Josephson array at offset charge 1/2 on the star lattice: moment bootstrap

On the infinite star lattice (the 3.12.12 tiling, whose triangles are joined by link bonds), each site has a phase θ and an integer charge n = −i∂/∂θ. A site has 2 triangle bonds and 1 link bond. With ν = n − 1/2 and θ_ij = θ_i − θ_j,
H = ½ Σ ν_i² + 0.2 Σ_⟨ij⟩ ν_i ν_j − (1/3) Σ_triangle cos θ_ij − (1/30) Σ_link cos θ_ij.
Bound the ground-state energy per site, e.

Bounds and proved ranges are rounded outwards (lower ends down, upper ends up). Gaps come from the rounded bounds.

A first lower bound is an uncertainty relation. Let C + iS = (1/3) Σ_triangle exp i(θ − θ_j) + (1/30) exp i(θ − θ_link) around a site, so that C² + S² ≤ 0.49. For A = ν − i(1.2)S, A†A ≥ 0 reads ν² ≥ 1.2C − 1.44S². Using 2ν_i ν_j ≥ −ν_i² − ν_j², a site's energy is at least 0.2ν² − ½C ≥ 0.288C² − 0.26C − 0.14112, so e ≥ −0.200. Using instead ν² ≥ 1/4 and C ≤ 0.7 gives −0.3.

Trial states give the upper bounds 0.0041 from a mean-field product with ⟨n⟩ = 0.50 and |⟨exp iθ⟩| = 0.66; −0.0519 from a product of clusters of 3 sites.

The bootstrap works with the moments of a large periodic lattice's ground state, which stays a ground state when averaged over the space group, complex conjugation, the global phase and (θ, ν) → (−θ, −ν). Let 1 be a neighbour of site 0 across a triangle bond and 2 be a neighbour across a link bond, and average over the choices. Products are Weyl-ordered. Then
e = ½⟨ν²⟩ + 0.2⟨ν₀ν₁⟩ + 0.1⟨ν₀ν₂⟩ − (1/3)⟨cos(θ₀ − θ₁)⟩ − (1/60)⟨cos(θ₀ − θ₂)⟩.
Minimizing this under constraints that the ground state obeys gives a lower bound. For any operators O, the matrix ⟨O†O′⟩ is positive (positivity), and ⟨[H, O]⟩ = 0 (stationarity). As no O can lower the energy, the matrix G(O, O′) = ½⟨O†[H, O′] + O′†[H, O]⟩ is positive too (stability). For example,
G(ν, ν) = (1/3)⟨cos(θ₀ − θ₁)⟩ + (1/60)⟨cos(θ₀ − θ₂)⟩
G(exp(iθ), exp(iθ)) = 1/2

The first rung is positivity for the operators 1, ν₀, and ν_j and exp ±iθ_0j for the 3 neighbours j of site 0. Later rungs add stationarity and stability, which grow with the moments in use, and these groups of operators (not counting any that the first rung has):
phases (22 operators): exp iθ within four steps
far (34 operators): ν and exp iθ_ij on bonds with an end within two steps
two-step (14 operators): exp iθ_ik for two-step paths ijk that contain site 0
doubles (24 operators): exp 2iθ_ij on bonds at site 0, and exp ±i(θ_ji + θ_jk) for paths ijk that contain site 0
kicks (20 operators): exp iθ_i times 1, ν_i, ν_j or exp iθ_ij on the same bonds
currents (12 operators): ν_i exp ±iθ_ij there
integers: ⟨O†N(N − 1)O′⟩ is positive for phase factors O, as N = n₀ or n₀ + n_j is a whole number
Each dual certificate is checked in interval arithmetic. Its residual is controlled by a priori bounds from ⟨ν²⟩ ≤ 2.8, which holds because e is at most the energy of n = 0.

Each row keeps the earlier constraints. Where there was a choice, the first column shows the gap that each candidate would leave, and the best was taken. Gaps to −0.0519 are relative to the best trial state's gain over the state n = 0, which is 0.2 + 0.0519 = 0.2519.
gap if added | added | moments | largest matrix | e ≥ | gap | seconds (other candidates excluded)
– | first rung | 11 | 11 | −0.1247 | 29% | 0.02
phases 29%, far 28%, two-step 28%, doubles 19%, kicks 19%, currents 19%, integers 27%, stationarity 29%, stability 29% | kicks | 33 | 20 | −0.0989 | 19% | 0.02
phases 18%, far 18%, two-step 19%, doubles 19%, currents 19%, integers 16%, stationarity 18%, stability 18% | integers | 63 | 20 | −0.0925 | 16% | 0.04
phases 16%, far 15%, two-step 16%, doubles 16%, currents 14%, stationarity 16%, stability 16% | currents | 65 | 23 | −0.0863 | 14% | 0.04
phases 13%, far 11%, two-step 13%, doubles 12%, stationarity 14%, stability 13% | far | 146 | 57 | −0.0787 | 11% | 0.09
phases 11%, two-step 11%, doubles 10%, stationarity 11%, stability 11% | doubles | 256 | 81 | −0.0775 | 10% | 0.2
phases 10%, two-step 10%, stationarity 10%, stability 10% | two-step | 367 | 93 | −0.0771 | 10% | 0.3
phases 10%, stationarity 10%, stability 10% | stationarity | 367 | 93 | −0.0771 | 10% | 0.3
phases 10%, stability 9.8% | stability | 799 | 93 | −0.0765 | 9.8% | 2
– | phases | 1122 | 93 | −0.0765 | 9.8% | 2
The last rung has 97 stationarity equations. Its gap is 14% without integers, 13% without currents, 11% without doubles, 10% without far, 10% without stationarity, 10% without stability, 10% without two-step and still 9.8% without phases or without kicks.

Some optimal moments of the first and last rungs follow. They are uncertified, and quantities at an optimum use their unrounded values. Extremizing a moment on the last rung, with the energy held below the best trial state's, proves a range for it. A dash marks a first-rung moment that isn't in e.
moment | first rung | last rung | proved range
⟨ν²⟩ | 0.18 | 0.32 | 0.27 to 0.44
⟨cos(θ₀ − θ₁)⟩ | 0.57 | 0.58 | 0.45 to 0.63
⟨cos(θ₀ − θ₂)⟩ | 0.38 | 0.15 | 0.002 to 0.53
⟨ν₀ν₁⟩ | −0.08 | −0.15 | −0.22 to −0.06
⟨cos(2θ₀ − 2θ₁)⟩ | – | 0.11 | 0.06 to 0.19
In all, −0.0765 ≤ e ≤ −0.0519.

With kicks, integers, currents, far and doubles added, at other Josephson couplings:
factor | e ≥ | trial state's e | ⟨ν²⟩
1/4 | 0.051 | 0.074 | 0.249 to 0.338
1/2 | 0.013 | 0.038 | 0.24 to 0.39
2 | −0.294 | −0.268 | 0.30 to 0.66
4 | −0.796 | −0.770 | 0.46 to 0.95